A strict-correlation bound on the ground state of four electrons hopping on 8 sites of a triangular lattice

A finite lattice model has four spin-polarized electrons, at most one per site. Along two unit vectors at 60°, the sites are A (2,0), B (1,1), C (3,1), D (1,2), E (2,2), F (0,3), G (1,3), H (0,4):

   A
  B   C
   D E
  F G
   H

The screened pair energy 120 exp(−r/3)/r is rounded to w = 86, 39, 31, 19, 15, 11 at squared distances r² = 1, 3, 4, 7, 9, 12. A uniform field, adding 4 per unit of the first coordinate, gives the rounded site energies v = A 8, B 4, C 12, D 4, E 8, F 0, G 4, H 0. With n_i counting the particles on site i, the Hamiltonian is Ĥ = T + Σ v_i n_i + W, where W is the total repulsion and T hops with amplitude −t = −30 along the bonds AB, BD, CE, DE, DF, DG, EG, FG, FH, GH. E₀ is its lowest eigenvalue.

Bounds are rounded outwards (lower ones down, upper ones up). Gaps come from the printed numbers.

The pair energies are
   B  C  D  E  F  G  H
A 86 39 39 31 19 19 11
B    31 86 39 39 31 19
C       39 86 19 31 15
D          86 86 86 39
E             39 86 31
F                86 86
G                   86

Upper bounds. Without hopping, the best configuration (list of occupied sites) is ACDH, with repulsion 39 + 39 + 11 + 39 + 15 + 39 = 182 and site energy 24, so E₀ ≤ 206. A trial vector from diagonalizing 70 states gives E₀ ≤ 93.10, with ⟨n⟩ = A 0.74, B 0.33, C 0.85, D 0.45, E 0.26, F 0.26, G 0.24, H 0.87. Gaps are relative to the 112.90 that hopping gains.

Lower bounds. For any potential u, Ĥ = (T + Σ (v_i + u_i) n_i) + (W − Σ u_i n_i). The first part describes free fermions, and is at least the sum of its lowest filled levels, which are rounded down here. The second is classical, and is at least its minimum over the 70 configurations.
1. Take u = 0. The filled levels sum to −88.58 − 32.41 − 22.54 + 5.95 = −137.58. The classical minimum is 182, at ACDH. So E₀ ≥ 44.42 (gap 43%).
2. Take u = −v, which leaves bare hopping. The filled levels sum to −92.00 − 36.67 − 30.00 + 0.00 = −158.67. The classical minimum is 182 + 24 = 206, at ACDH. So E₀ ≥ 47.33 (gap 41%).
3. Take the mean field of the trial occupations, Σ_{j≠i} w_ij ⟨n_j⟩, rounded and shifted: u = (10, 77, 8, 94, 109, 91, 113, 0). The filled levels sum to −24.68 + 4.02 + 10.09 + 43.48 = 32.91. The classical minimum is 320 − 390 = −70, at BEFG. So E₀ ≥ −37.09 (gap 115%).
4. Maximize over u, which is Kohn–Sham theory with the strictly correlated functional, and round: u = (0, 24, 4, 36, 51, 24, 43, 0). The filled levels sum to −59.16 − 18.33 − 3.88 + 15.72 = −65.65. The classical minimum is 217 − 75 = 142, at ABEH (tied with ACDH, ACFG, AEFH, BCEH, BCFG and BCGH). So E₀ ≥ 76.35 (gap 15%).

Before u is rounded, mixtures of the free ground states and of the classical minima share one density, A 0.72, B 0.39, C 0.80, D 0.48, E 0.28, F 0.31, G 0.24, H 0.77 (uncertified; rounding makes them total 3.99). The determinant of the filled levels is itself a trial state, with energy at most 97.1. The gap of 16.75 has two sources: the trial vector lies 2.70 above step 4's sum of levels and 14.05 above its classical minimum. Eight of the vector's likeliest configurations are
configuration | repulsion W | Σu | W − Σu above its minimum | probability
ACDH | 39 + 39 + 11 + 39 + 15 + 39 = 182 | 40 | 0 | 0.241
ACGH | 39 + 19 + 11 + 31 + 15 + 86 = 201 | 47 | 12 | 0.107
ACFH | 39 + 19 + 11 + 19 + 15 + 86 = 189 | 28 | 19 | 0.089
BCDH | 31 + 86 + 19 + 39 + 15 + 39 = 229 | 64 | 23 | 0.070
BCGH | 31 + 31 + 19 + 31 + 15 + 86 = 213 | 71 | 0 | 0.060
ACEH | 39 + 31 + 11 + 86 + 15 + 31 = 213 | 55 | 16 | 0.057
BCFH | 31 + 39 + 19 + 19 + 15 + 86 = 209 | 52 | 15 | 0.044
ADEH | 39 + 31 + 11 + 86 + 39 + 31 = 237 | 87 | 8 | 0.044

Changing the hopping, with u optimized anew and each gap relative to that hopping's gain:
t | E₀ ≥, with u = 0 | E₀ ≥, best u | E₀ ≤ | gap
2 | 184.9 | 203.31 | 204.06 | 39%
5 | 172.9 | 193.95 | 197.05 | 35%
15 | 123.1 | 150.03 | 160.80 | 24%
30 | 44.4 | 76.35 | 93.10 | 15%
50 | −61.2 | −24.70 | −5.16 | 9.3%
200 | −854.2 | −810.34 | −786.00 | 2.5%